Temple and Schur bounds for Fe₄ as a centred triangle

All 4 sites are Fe³⁺ (s = 5/2). H = Σ J Sᵢ·Sⱼ over 6 bonds (model values, cm⁻¹):
J = 60 on 1–2
J = 50 on 1–3
J = 30 on 2–3
J = 20 on 1–4
J = 10 on 3–4
J = 9 on 2–4
Bound E(S), the lowest energy of total spin S, and find the ground state's spin.

Bounds are rounded outwards (lower ones down, upper ones up), and the squared elements w and the terms of Schur's sum are rounded up. Errors and differences come from the printed numbers.

With S(…) summing spins, H is H₀ = 30 S₂·S₃ + 50 S₁·S(2,3) + 10 S(1,2,3)·S₄ plus V = 10 S₁·S₂ + 10 S₁·S₄ − S₂·S₄. If S(2,3) and S(1,2,3) have spins a and b, H₀ has Kambe's levels ε = −10 a(a+1) + 20 b(b+1) + 5 S(S+1) − 525. Piece by piece,
  10 S₁·S(2,4) ≥ −10×(5/2)×(5 + 1) = −150
  −S₂·S₄ ≥ −(5/2)×(5/2) = −6.25
So V ≥ −150 − 6.25 = −156.25.

By Weyl, a sector's nth level is at least its nth ε − 156.25; ρ is this bound for n = 2. Its first Kambe state has ⟨H⟩ = η ≥ E, where each bond of V adds J × projection factors × the dot product of the groups it joins. V's squared elements w to other states follow from 6j symbols, and only nonzero ones are listed. Temple gives E ≥ η − Σw/(ρ − η) if η < ρ. The Schur complement gives E ≥ L if L < ρ and Σ w/(ε − 156.25 − L) ≤ η − L.

S = 0, 6 multiplets: (a, b) = (5, 5/2) at ε = −650, (4, 5/2) at −550, (3, 5/2) at −470, (2, 5/2) at −410, …
  η = −650 + 10×(1/2)×(−15) + 10×(−5/7)×(−35/4) − 1×(6/7)×(−35/4) = −655, and ρ = −706.25.
  To (4, 5/2) at −550: w = (10 + 1)²×275/144 < 231.1
  Temple fails, as η ≥ ρ.
  Schur: L = −710.42 works, as 231.1/4.17 ≤ 55.42 ≤ 55.42.

S = 4, 24 multiplets: (a, b) = (4, 3/2) at ε = −550, (5, 5/2) at −550, (3, 3/2) at −470, (4, 5/2) at −450, …
  η = −550 + 10×(1/2)×(−25/2) + 10×(−1)×(15/4) − 1×(15/4) = −653.75. The lowest ε is degenerate, so Weyl's E ≥ −706.25 stands.

S = 3, 24 multiplets: (a, b) = (4, 3/2) at ε = −590, (5, 5/2) at −590, (3, 1/2) at −570, (2, 1/2) at −510, …
  η = −590 + 10×(1/2)×(−25/2) + 10×(−1)×(−1/4) − 1×(−1/4) = −649.75. The lowest ε is degenerate, so Weyl's E ≥ −746.25 stands.

S = 2, 21 multiplets: (a, b) = (4, 3/2) at ε = −620, (5, 5/2) at −620, (3, 1/2) at −600, (2, 1/2) at −540, …
  η = −620 + 10×(1/2)×(−25/2) + 10×(−1)×(−13/4) − 1×(−13/4) = −646.75. The lowest ε is degenerate, so Weyl's E ≥ −776.25 stands.

Diagonalization certifies −658.3161 ≤ E(0) ≤ −658.3160. Errors from that upper end, relative to η − E ≈ −655 + 658.316 = 3.316, with Schur and Ritz keeping the lowest Kambe states exactly:
  Weyl: ≥ −806.25 (4461%)
  1 state: ≥ −710.42 (1571%), ≤ −655 (100%)
  2 states: ≥ −659.32 (30%), ≤ −658.05 (8.0%)
  3 states: ≥ −658.333 (0.51%), ≤ −658.298 (0.54%)
  5 states: ≥ −658.3161 (<0.01%), ≤ −658.3159 (<0.01%)
With the true second level, about −593.08, in place of ρ, Temple's formula would give −655 − 231.1/61.92 ≈ −658.73, an error of 12%.

For other spins Weyl gives E(1) ≥ −796.25 from (4, 3/2), E(5) ≥ −656.25 from (5, 5/2), E(6) ≥ −456.25 from (5, 7/2), and no less for the rest. That leaves S = 0, 1, 2, 3 and 4 open. With every sector diagonalized, E(3) ≤ −679.451 and any other spin has E ≥ −675.664, so 3 is lowest, by at least 3.787 cm⁻¹.